Particular solutions in a convex pentagon

The vertices are A(0, 0), B(3, 0), C(6, 1), D(6, 4) and E(0, 2), anticlockwise. Enclose the lowest eigenvalues of the continuum −∇² with hard walls.

Bounds are rounded outwards (lower ones down, upper ones up), and the relative error ε is rounded up.

In polar coordinates about a corner, with θ = 0 on the next side and continuous across the polygon, write [ν] = J_ν(1.25r) sin νθ. If ν is a multiple of 180°/angle, this vanishes on both adjacent sides. The sum u of the terms below solves −∇²u = 1.25²u exactly, and is fitted to be small on the walls. Every fit starts from an accurate finite-element estimate of the level.

corner | angle | terms | r, θ at (3, 1.5) | value there
A | 90° | −0.15[2] + 0.45[4] | 3.354, 26.6° | 0.096
B | 161.57° | 1.49[1.114] − 0.8[2.228] + 0.07[3.342] + 1[4.456] | 1.500, 71.6° | 0.741
C | 108.43° | 1.16[1.660] + 0.77[3.320] − 0.26[4.980] | 3.041, 80.5° | −0.038
D | 71.57° | 0.36[2.515] | 3.905, 21.4° | 0.081
E | 108.43° | 0.6[1.660] + 0.05[3.320] | 3.041, 80.5° | 0.119

side | u at its midpoint, corner by corner | proved bound on its size along the side
AB | −0.173 − 0.091 + 0.262 = −0.002 | 0.023
BC | 0.080 + 0.095 − 0.172 = 0.003 | 0.027
CD | −0.052 + 0.077 − 0.021 = 0.004 | 0.024
DE | 0.008 − 0.121 + 0.093 = −0.020 | 0.021
EA | 0.0536 − 0.0213 − 0.0229 = 0.0094 | 0.020

On the disc of radius 1.4 about (3, 1.5), the angular mean of u is 0.999 J₀(1.25r), whose square integrates to 0.999²π×1.4²(J₀² + J₁²), with J₀ = 0.369 and J₁ = 0.580 at the rim. So ‖u‖ ≥ 1.70. Then ε = (wall maximum)√area/‖u‖ ≤ 0.027√16.5/1.70 ≤ 0.065, and Moler–Payne puts a level between 1.25²/(1 ± ε), in [1.46, 1.68]. It is λ₁, since finite elements prove λ₂ ≥ 2.44. Longer sums, with the wavenumber refitted, give:

terms | relative error ε | lower | upper | time
16 | 0.016 | 1.531 | 1.582 | 90 ms
24 | 0.00048 | 1.5559 | 1.5575 | 0.1 s
32 | 1.8×10⁻⁵ | 1.556665 | 1.556722 | 0.2 s
40 | 9.4×10⁻⁷ | 1.5566922 | 1.5566952 | 0.3 s

With one corner left out and all 32 terms placed at the others, ε is 0.034 without B (ν = 1.114), 0.0067 without C (ν = 1.660), 0.0048 without E (ν = 1.660), 0.00060 without D (ν = 2.515) and 0.00034 without A (ν = 2).

Higher levels are enclosed in the same way, and numbered by finite-element bounds on their neighbours.

level | the one before ≤ | the next ≥ | ε, 40 terms | enclosure
2 | 1.56 | 3.73 | 2.6×10⁻⁶ | 2.465513 to 2.465527
3 | 2.47 | 5.22 | 9.5×10⁻⁶ | 3.782039 to 3.782111
4 | 3.79 | 5.46 | 8.3×10⁻⁵ | 5.30907 to 5.30996